A few dressed operators in place of all of T1 and T2: 10 electrons in 7 orbitals of the molecule CH₃ClO₂ (SMILES OCOCl) with its O1–C bond stretched to 2.90 Å

The molecule CH₃ClO₂ (SMILES OCOCl, with its heavy atoms numbered from the left), with its O1–C bond stretched from 1.38 to 2.90 Å. Bond lengths in Å: O1–H5 0.97. We keep 10 electrons in 7 delocalized RHF/cc-pVDZ orbitals, named by their main parts, and freeze the other 32. Filled in the mean field: 1 = σ(O1–H5) + sp(O1), 2 = p(O3), 3 = σ(O1–H5) − sp(O1), 4 = p(O1), 5 = σ(O1–C). Empty: 6 = σ*(O1–C), 7 = σ*(O1–H5).

H = Σ h_pq E_pq + ½ Σ (pq|rs)(E_pq E_rs − δ_qr E_ps), where E_pq = a_p†a_q + b_p†b_q, and a and b annihilate up and down electrons. Our bounds are for this finite model, defined by these rounded integrals, with h_pq = h_qp, (pq|rs) = (qp|rs) = (rs|pq) and all others zero. Repulsion integrals under 15 were replaced by their mean field. All energies are in millihartree.
h11 = −5784, h22 = −2658, h33 = −4957, h44 = −5051, h55 = −4174, h66 = −3213, h77 = −3821, h13 = 95, h15 = 46, h16 = −124, h17 = −646, h23 = 67, h25 = −96, h26 = −94, h35 = −103, h36 = 115, h37 = −659, h56 = −1127
(11|11) = 768, (11|22) = 149, (11|33) = 684, (11|44) = 724, (11|55) = 542, (11|66) = 354, (11|77) = 631, (22|22) = 697, (22|33) = 150, (22|44) = 149, (22|55) = 224, (22|66) = 337, (22|77) = 143, (33|33) = 691, (33|44) = 645, (33|55) = 492, (33|66) = 330, (33|77) = 590, (44|44) = 765, (44|55) = 520, (44|66) = 344, (44|77) = 558, (55|55) = 476, (55|66) = 385, (55|77) = 428, (66|66) = 464, (66|77) = 290, (77|77) = 660
(13|13) = 146, (14|14) = 137, (15|15) = 90, (16|16) = 42, (17|17) = 96, (25|25) = 26, (26|26) = 52, (34|34) = 41, (35|35) = 29, (37|37) = 125, (45|45) = 25, (47|47) = 26, (56|56) = 169, (57|57) = 16
(11|13) = 22, (11|15) = −16, (11|16) = 18, (11|17) = 128, (11|23) = −19, (11|25) = 27, (11|35) = 20, (11|36) = −19, (11|37) = 99, (11|56) = 229, (22|23) = 25, (22|25) = −83, (22|26) = 94, (22|56) = −106, (33|13) = −31, (33|15) = −15, (33|16) = 17, (33|17) = 54, (33|23) = −19, (33|25) = 24, (33|35) = 22, (33|36) = −22, (33|37) = 90, (33|56) = 195, (44|13) = −40, (44|16) = 22, (44|17) = 121, (44|23) = −17, (44|25) = 26, (44|35) = 20, (44|36) = −19, (44|37) = 117, (44|56) = 214, (55|13) = −30, (55|16) = 15, (55|17) = 77, (55|25) = 25, (55|37) = 79, (55|56) = 118, (66|13) = −21, (66|15) = 18, (66|17) = 41, (66|25) = 24, (66|26) = −42, (66|37) = 47, (66|56) = −40, (77|13) = 93, (77|17) = 56, (77|23) = −17, (77|25) = 20, (77|36) = −18, (77|56) = 164, (77|67) = 15
(13|17) = 20, (13|37) = −72, (14|34) = −31, (14|47) = 37, (15|16) = 59, (15|35) = −23, (15|57) = 22, (15|67) = 16, (16|57) = 15, (17|37) = 67, (17|56) = 51, (25|26) = −35, (26|56) = 21, (35|36) = 17, (35|56) = 15, (37|56) = 46, (45|46) = 16

Can we bound the energy E of the lowest singlet to within 0.15 with a few well-chosen sums of cubic operators? The variational 2-RDM (two-electron reduced density matrix) lower bound, or bootstrap, is a semidefinite program. Its unknowns are the one- and two-body moments (expectation values), and it minimizes ⟨H⟩ under conditions that the true state meets. The moments that it finds, the minimizer, need not be those of any state. They can be taken real, and averaged over spin rotations and the changes of orbitals' signs that leave H unchanged. We start with the sum rules ⟨N⟩ = 10, ⟨E_pq N⟩ = 10⟨E_pq⟩ and ⟨S²⟩ = 0, and with ⟨O†O⟩ ≥ 0 for every O that removes two electrons (the P condition), adds two (Q) or moves one (G). The three-index conditions T1 and T2 are large, so we impose them only on a few chosen operators, such as eigenvectors of their matrices at the current minimizer. Each can give a separate inequality, or a row of a small matrix, which covers their combinations too. At each step we try further conditions, shortlist them by their results, and from that list keep the cheapest that meets the target, or else the cheapest that gains at least two thirds as much as the best.

For orbital 1, say, α1 = a1†a1, β1 = b1†b1, α1′ = 1 − α1, n1 = E11, m1 = 2 − n1, S1 is its spin, and z1 projects on zero occupation. A configuration lists the number of electrons in each orbital. The upper bound comes from a trial state, here the lowest singlet eigenvector, at −25831.188. Its main configurations, with their weights rounded down, are 2222200 75.0%, 2222020 16.2%, 2222110 6.3%, 2122120 0.53%, 2202202 0.46%, 2212210 0.24%. Numbers are computed in floating point unless they are called proved. Proved bounds are rounded outwards. Unproved energies and gains can be off by 1 in their last digit, as we round them so that they add up. Working uses the printed numbers, an expectation value given without working uses the unrounded moments, and a 0 may be a small number rounded.

Step 1. P, Q and G give −25833.955, which leaves a gap of 2.767. We show a few of the moments, rounded, in units of 10⁻⁴. We mostly pick ones that differ a lot from the trial state's, or that a test below depends on.
moment | meaning | trial state | minimizer
m4 | holes in p(O1) | 5 | 41
z4 | p(O1) empty | 2 | 8
m4n6 | holes in p(O1) times electrons in σ*(O1–C) | 3 | 51
n6n7 | electrons in σ*(O1–C) times electrons in σ*(O1–H5) | 119 | 194
S4·S6 | spin correlation of p(O1) and σ*(O1–C) | 0 | −23
E65 | an electron from σ(O1–C) to σ*(O1–C) | −1661 | −1634
E73E65 | electrons from orbital 3 to σ*(O1–H5) and from σ(O1–C) to σ*(O1–C) | −654 | −795
Against the trial state, the minimizer changes the terms of H that move no electrons by +4.43. Among the others, it saves most on moving an electron from σ(O1–C) to σ*(O1–C) (−2.20), then two electrons from orbital 3 and σ(O1–C) to σ*(O1–C) and σ*(O1–H5) (−1.30), then a pair from orbital 1 to σ*(O1–H5) (−1.24).

Erdahl's T1 condition is ⟨O†O + OO†⟩ ≥ 0 for any sum O of products of three annihilators. The three-body terms cancel. T2 is like T1, but for products of a creator followed by two annihilators.
We count one eigenvector for each spin multiplet, and mark the quartets with a star. T1's lowest eigenvalues are −36, −23, −19, −16, −9.7, −4.6, −4.6, −3.3, −2.8, −2.0, −1.1. T2's lowest eigenvalues are −60, −51, −46, −41, −39*, −37, −32, −30*, −28, −26, −23. The lowest eigenvector of T2 begins 0.43 a6†a7b3 − 0.41 a7†b7a6 + 0.37 b6†b7b3 + 0.25 a7†a7b6 + 0.21 a6†a7b1. These terms carry 60% of its weight, and on their own give ⟨O†O + OO†⟩ = 19, so the small terms are what makes it negative.

To find the numbered tests, we scan thousands of simple three-index inequalities at the minimizer, and pick a few that it breaks, favouring short ones with a large estimated gain.

(1) This tests the amplitude for moving an electron from σ(O1–C) to σ*(O1–C) with the T2 operators u = b4†a4a6 and v = b4†a4a5, writing (u,v) for ⟨u†v + vu†⟩.
(u,u) = ⟨α4β4′α6 + α4′β4α6′⟩ = ⟨α4′ − α4′β4′ − α4′α6 + β4′α6⟩ = 20 − 8 − 20 + 5 = −3, which is already impossible
(v,v) = ⟨α4β4′α5 + α4′β4α5′⟩ = ⟨β4′ − α4′β4′ + α4′α5′ − β4′α5′⟩ = 20 − 8 + 0 − 4 = 8
(u,v) = ⟨−a6†a5α4′ + a6†a5β4′⟩ = −0 + 8 = 8
For O = 2u − v, (O,O) = 4(−3) + 8 − 4(8) = −36, which is impossible. The trial state gives 0.

T2′ extends T2 by letting each of its two squares add its own single annihilators, on any of the same orbitals, to O. Three sets in braces give the orbitals for each of O's three factors. Eigenvectors halfway to the trial state are taken at the mean of its moments and the minimizer's. Hastings's perturbative operators are [T, a_p] for empty p and [T†, a_p] for filled p, where T = ½ Σ (pi|qj) E_pi E_qj/(ε_i + ε_j − ε_p − ε_q), over filled i, j and empty p, q, has the double excitations of first-order perturbation theory, and ε is the diagonal of the Fock matrix.
A condition's cost is its number of Lagrange multipliers: one for an equation or inequality, and r(r + 1)/2 for each spin block with r rows, which makes 3724 for P, Q and G. Its gain is the rise in the bound when we add it and solve again.
To search for good orbitals for a type of condition, we estimate the gains of many choices, solve with up to three of the most promising, and list the best. Other candidates may just take the orbitals of a numbered test. In all we solve with 13 conditions, and list 12.
condition | cost | gain
lowest T1 eigenvector | 1 | 0.201
lowest T2 eigenvector | 1 | 0.268
(1) alone | 1 | 0.132
9 lowest T1 eigenvectors as separate inequalities | 9 | 0.272
9 lowest T2 eigenvectors as separate inequalities | 9 | 0.437
6 lowest T1 eigenvectors halfway to the trial state as one matrix | 21 | 0.682
9 lowest T2 eigenvectors as one matrix | 31 | 0.635
9 lowest T2 eigenvectors halfway to the trial state as one matrix | 31 | 0.731
9 lowest T1 eigenvectors as one matrix | 45 | 0.708
T2 on {3,6,7}†{7}{1,3,5} | 216 | 0.220
T2′ on the commutators [H, a_p] | 231 | 0.000
T2′ on the perturbative operators | 231 | 0.000
We keep the 6 lowest T1 eigenvectors halfway to the trial state as one matrix, and the gap falls to 2.085.

Step 2.
moment | meaning | trial state | minimizer
m4 | holes in p(O1) | 5 | 62
z4 | p(O1) empty | 2 | 11
S4·S6 | spin correlation of p(O1) and σ*(O1–C) | 0 | −37
E65 | an electron from σ(O1–C) to σ*(O1–C) | −1661 | −1627
E73E65 | electrons from orbital 3 to σ*(O1–H5) and from σ(O1–C) to σ*(O1–C) | −654 | −822

T1's lowest eigenvalues are −21, −14, −9.4, −7.8, −7.6, −4.8, −4.4, −2.3, −1.9, −1.6, −0.5. T2's lowest eigenvalues are −40, −38, −32, −30, −29, −26, −23*, −22*, −22, −19, −17. The lowest eigenvector of T2 begins 0.31 a7†b7a7 − 0.31 b6†b7b5 − 0.28 a6†b7a5 − 0.23 a5†b7a3 − 0.23 a3†b7a3. These terms carry 38% of its weight, and on their own give ⟨O†O + OO†⟩ = 683.

(2) This tests a diagonal element of T2 on p(O1) and σ*(O1–C), with u = b4†a4a6.
(u,u) = ⟨α4β4′α6 + α4′β4α6′⟩ = ⟨α4′ − α4′β4′ − α4′α6 + β4′α6⟩ = 31 − 11 − 31 + 6 = −5, which is impossible. The trial state gives 0.

We solve with 12 conditions, and list 10.
condition | cost | gain
T2 on {4}†{4}{6} | 4 | 0.035
9 lowest T1 eigenvectors as separate inequalities | 9 | 0.268
9 lowest T2 eigenvectors as separate inequalities | 9 | 0.383
7 lowest T1 eigenvectors halfway to the trial state as one matrix | 28 | 0.321
9 lowest T2 eigenvectors as one matrix | 31 | 0.520
9 lowest T2 eigenvectors halfway to the trial state as one matrix | 31 | 0.597
9 lowest T1 eigenvectors as one matrix | 45 | 0.313
18 lowest T2 eigenvectors as one matrix | 115 | 0.779
9 lowest T1 eigenvectors in one matrix with those kept | 120 | 0.422
T2 on {4}†{4,6}{2,3,4,5} | 148 | 0.178
We keep the 9 lowest T2 eigenvectors halfway to the trial state as one matrix, and the gap falls to 1.488.

Step 3.
moment | meaning | trial state | minimizer
m4 | holes in p(O1) | 5 | 47
z4 | p(O1) empty | 2 | 7
S4·S6 | spin correlation of p(O1) and σ*(O1–C) | 0 | −26
E65 | an electron from σ(O1–C) to σ*(O1–C) | −1661 | −1625
E73E65 | electrons from orbital 3 to σ*(O1–H5) and from σ(O1–C) to σ*(O1–C) | −654 | −783

T1's lowest eigenvalues are −8.8, −6.0, −5.6, −4.9, −3.1, −2.6, −1.7, −0.4. T2's lowest eigenvalues are −18, −16, −15, −14*, −14, −12, −11, −11, −11*, −9.8, −9.1. The lowest eigenvector of T2 begins 0.51 a7†b7a5 + 0.43 a7†b7a6 − 0.29 a7†a7b5 + 0.22 b7†b7b5 + 0.22 b7†b7b6. These terms carry 63% of its weight, and on their own give ⟨O†O + OO†⟩ = 11.

(3) This tests the amplitude for moving an electron from σ(O1–C) to σ*(O1–C) with the T2 operators u = b4†a4a6, v = b4†a4a5 and w = b4†a2a4.
(u,u) = ⟨α4β4′α6 + α4′β4α6′⟩ = ⟨α4′ − α4′β4′ − α4′α6 + β4′α6⟩ = 23 − 7 − 23 + 6 = −1, which is already impossible
(v,v) = ⟨α4β4′α5 + α4′β4α5′⟩ = ⟨β4′ − α4′β4′ + α4′α5′ − β4′α5′⟩ = 23 − 7 + 0 − 5 = 11
(w,w) = ⟨α2α4β4′ + α2′α4′β4⟩ = ⟨β4′ + α2′α4′ − α2′β4′ − α4′β4′⟩ = 23 + 0 − 3 − 7 = 13
(u,v) = ⟨−a6†a5α4′ + a6†a5β4′⟩ = −0 + 9 = 9
(u,w) = ⟨a6†a2α4′ − a6†a2β4′⟩ = 0 − 2 = −2
(v,w) = ⟨a5†a2α4′ − a5†a2β4′⟩ = 0 − 0 = 0
For O = 8u − 4v + w, (O,O) = 64(−1) + 16(11) + 13 − 64(9) + 16(−2) − 8(0) = −483, which is impossible. The trial state gives 0.

condition | cost | gain
(3) alone | 1 | 0.059
8 lowest T1 eigenvectors as separate inequalities | 8 | 0.128
9 lowest T2 eigenvectors as separate inequalities | 9 | 0.346
T1 on {4}{7}{1,3} | 13 | 0.008
18 lowest T2 eigenvectors as separate inequalities | 18 | 0.364
9 lowest T2 eigenvectors as one matrix | 31 | 0.432
8 lowest T1 eigenvectors as one matrix | 36 | 0.155
8 lowest T1 eigenvectors in one matrix with those kept | 105 | 0.215
9 lowest T2 eigenvectors in one matrix with those kept | 115 | 0.514
We keep the 9 lowest T2 eigenvectors as separate inequalities, and the gap falls to 1.142.

Step 4.
moment | meaning | trial state | minimizer
m4 | holes in p(O1) | 5 | 41
n6 | electrons in σ*(O1–C) | 4134 | 4266
S4·S6 | spin correlation of p(O1) and σ*(O1–C) | 0 | −19
E65 | an electron from σ(O1–C) to σ*(O1–C) | −1661 | −1670
E71² | a pair from orbital 1 to σ*(O1–H5) | −608 | −680
Against the trial state, the minimizer changes the terms of H that move no electrons by +3.63. Among the others, it saves most on moving an electron from σ(O1–C) to σ*(O1–C) (−3.05).

T1's lowest eigenvalues are −5.3, −3.3, −3.0, −1.9, −1.2, −0.7. T2's lowest eigenvalues are −10, −9.6, −8.7, −8.3, −7.3, −6.7, −6.4*, −5.9, −5.6, −5.3*, −4.8. The lowest eigenvector of T2 begins 0.26 a6†b6a6 − 0.23 a5†b6a5 + 0.22 a6†a6b5 + 0.22 a5†b6a6 − 0.20 a6†b6a5. These terms carry 26% of its weight, and on their own give ⟨O†O + OO†⟩ = 332.

condition | cost | gain
6 lowest T1 eigenvectors as separate inequalities | 6 | 0.051
3 lowest T1 eigenvectors halfway to the trial state as one matrix | 6 | 0.067
9 lowest T2 eigenvectors as separate inequalities | 9 | 0.150
6 lowest T1 eigenvectors as one matrix | 21 | 0.061
9 lowest T2 eigenvectors as one matrix | 37 | 0.184
6 lowest T1 eigenvectors in one matrix with those kept | 78 | 0.096
18 lowest T2 eigenvectors as one matrix | 115 | 0.220
9 lowest T2 eigenvectors in one matrix with those kept | 268 | 0.330
We keep the 18 lowest T2 eigenvectors as one matrix, and the gap falls to 0.922.

Step 5. The unit is now 10⁻⁵.
moment | meaning | trial state | minimizer
m5 | holes in σ(O1–C) | 40274 | 39020
S4·S6 | spin correlation of p(O1) and σ*(O1–C) | 0 | −67
S5·S6 | spin correlation of σ(O1–C) and σ*(O1–C) | −4939 | −4509
E64E45 | electrons from p(O1) to σ*(O1–C) and from σ(O1–C) to p(O1) | −3 | −43
E73E65 | electrons from orbital 3 to σ*(O1–H5) and from σ(O1–C) to σ*(O1–C) | −6535 | −7184

T1's lowest eigenvalues are −40, −34, −23, −15, −6.5, −2.7. T2's lowest eigenvalues are −78, −62, −54, −52, −47, −44, −41*, −41, −38, −35*, −34. The lowest eigenvector of T2 begins 0.48 a6†b6a6 − 0.40 b6†b6b5 − 0.35 a6†b6a5 + 0.33 a5†a6b5 − 0.20 a5†b6a5. These terms carry 66% of its weight, and on their own give ⟨O†O + OO†⟩ = 3275.

(4) This tests the amplitude for moving an electron from σ(O1–C) to σ*(O1–C) with the T2 operators u = b4†a4a6, v = b4†a4a5 and w = b2†a2a5.
(u,u) = ⟨α4β4′α6 + α4′β4α6′⟩ = ⟨α4′ − α4′β4′ − α4′α6 + β4′α6⟩ = 72 − 34 − 67 + 22 = −7, which is already impossible
(v,v) = ⟨α4β4′α5 + α4′β4α5′⟩ = ⟨β4′ − α4′β4′ + α4′α5′ − β4′α5′⟩ = 72 − 34 + 2 − 15 = 25
(w,w) = ⟨α2β2′α5 + α2′β2α5′⟩ = ⟨β2′ − α2′β2′ + α2′α5′ − β2′α5′⟩ = 368 − 74 + 2 − 286 = 10
(u,v) = ⟨−a6†a5α4′ + a6†a5β4′⟩ = −3 + 27 = 24
(u,w) = 0
(v,w) = ⟨−a2†b4†b2a4⟩ = −5
For O = 3u − 2v − w, (O,O) = 9(−7) + 4(25) + 10 − 12(24) − 6(0) + 4(−5) = −261, which is impossible. The trial state gives 10.6.

condition | cost | gain
lowest T1 eigenvector | 1 | 0.032
(4) alone | 1 | 0.021
6 lowest T1 eigenvectors as separate inequalities | 6 | 0.043
9 lowest T2 eigenvectors as separate inequalities | 9 | 0.055
6 lowest T1 eigenvectors as one matrix | 21 | 0.053
9 lowest T2 eigenvectors halfway to the trial state as one matrix | 31 | 0.148
9 lowest T2 eigenvectors as one matrix | 37 | 0.102
6 lowest T1 eigenvectors in one matrix with those kept | 78 | 0.088
9 lowest T2 eigenvectors in one matrix with those kept | 711 | 0.267
We keep the 9 lowest T2 eigenvectors in one matrix with those kept, and the gap falls to 0.655.

Step 6. The unit is now 10⁻⁴.
moment | meaning | trial state | minimizer
m3 | holes in orbital 3 | 199 | 211
m4 | holes in p(O1) | 5 | 12
S4·S6 | spin correlation of p(O1) and σ*(O1–C) | 0 | −5
E65 | an electron from σ(O1–C) to σ*(O1–C) | −1661 | −1650
E71² | a pair from orbital 1 to σ*(O1–H5) | −608 | −645

T1's lowest eigenvalues are −2.0, −1.3, −0.8, −0.4. T2's lowest eigenvalues are −3.0, −2.6, −2.5, −2.5*, −2.3, −2.2, −2.2, −2.0, −1.8, −1.8, −1.7. The lowest eigenvector of T2 begins 0.30 b1†b6b5 + 0.27 a1†a6b5 − 0.25 a3†a7b1 + 0.23 a1†b7a1 − 0.23 a5†b6a1. These terms carry 33% of its weight, and on their own give ⟨O†O + OO†⟩ = 631.

condition | cost | gain
lowest T2 eigenvector | 1 | 0.027
2 lowest T1 eigenvectors halfway to the trial state as one matrix | 3 | 0.047
4 lowest T1 eigenvectors as separate inequalities | 4 | 0.035
9 lowest T2 eigenvectors as separate inequalities | 9 | 0.097
4 lowest T1 eigenvectors as one matrix | 10 | 0.044
9 lowest T2 eigenvectors as one matrix | 37 | 0.109
4 lowest T1 eigenvectors in one matrix with those kept | 55 | 0.067
9 lowest T2 eigenvectors in one matrix with those kept | 1045 | 0.169
We keep the 9 lowest T2 eigenvectors in one matrix with those kept, and the gap falls to 0.486.

We stop here, at our limit of six steps.

These six additions cost 1932, and fall short of the target. Leaving out each addition in turn would lose 0.060, 0.000, 0.000, 0.000, 0.000 and 0.169. For comparison, P, Q and G would leave 1.490 with all of T1 at a cost of 6958, or 0.092 with all of T2′ at a cost of 74781.

For the conditions that we kept, the Lagrange multipliers write H as a constant plus terms with nonnegative expectation values (a sum-of-squares certificate, too long to print). Rounding them and the trial state, checking in exact arithmetic and rounding the result outwards proves −25831.674 ≤ E ≤ −25831.187.
Evaluating the certificate in the trial state shows where the remaining gap is, rounded so as to add up: 0.003 in P, 0.091 in Q, 0.091 in G, 0.047 in step 1's addition, 0.008 in step 5's addition and 0.246 in step 6's addition. The other conditions have under 0.001 each.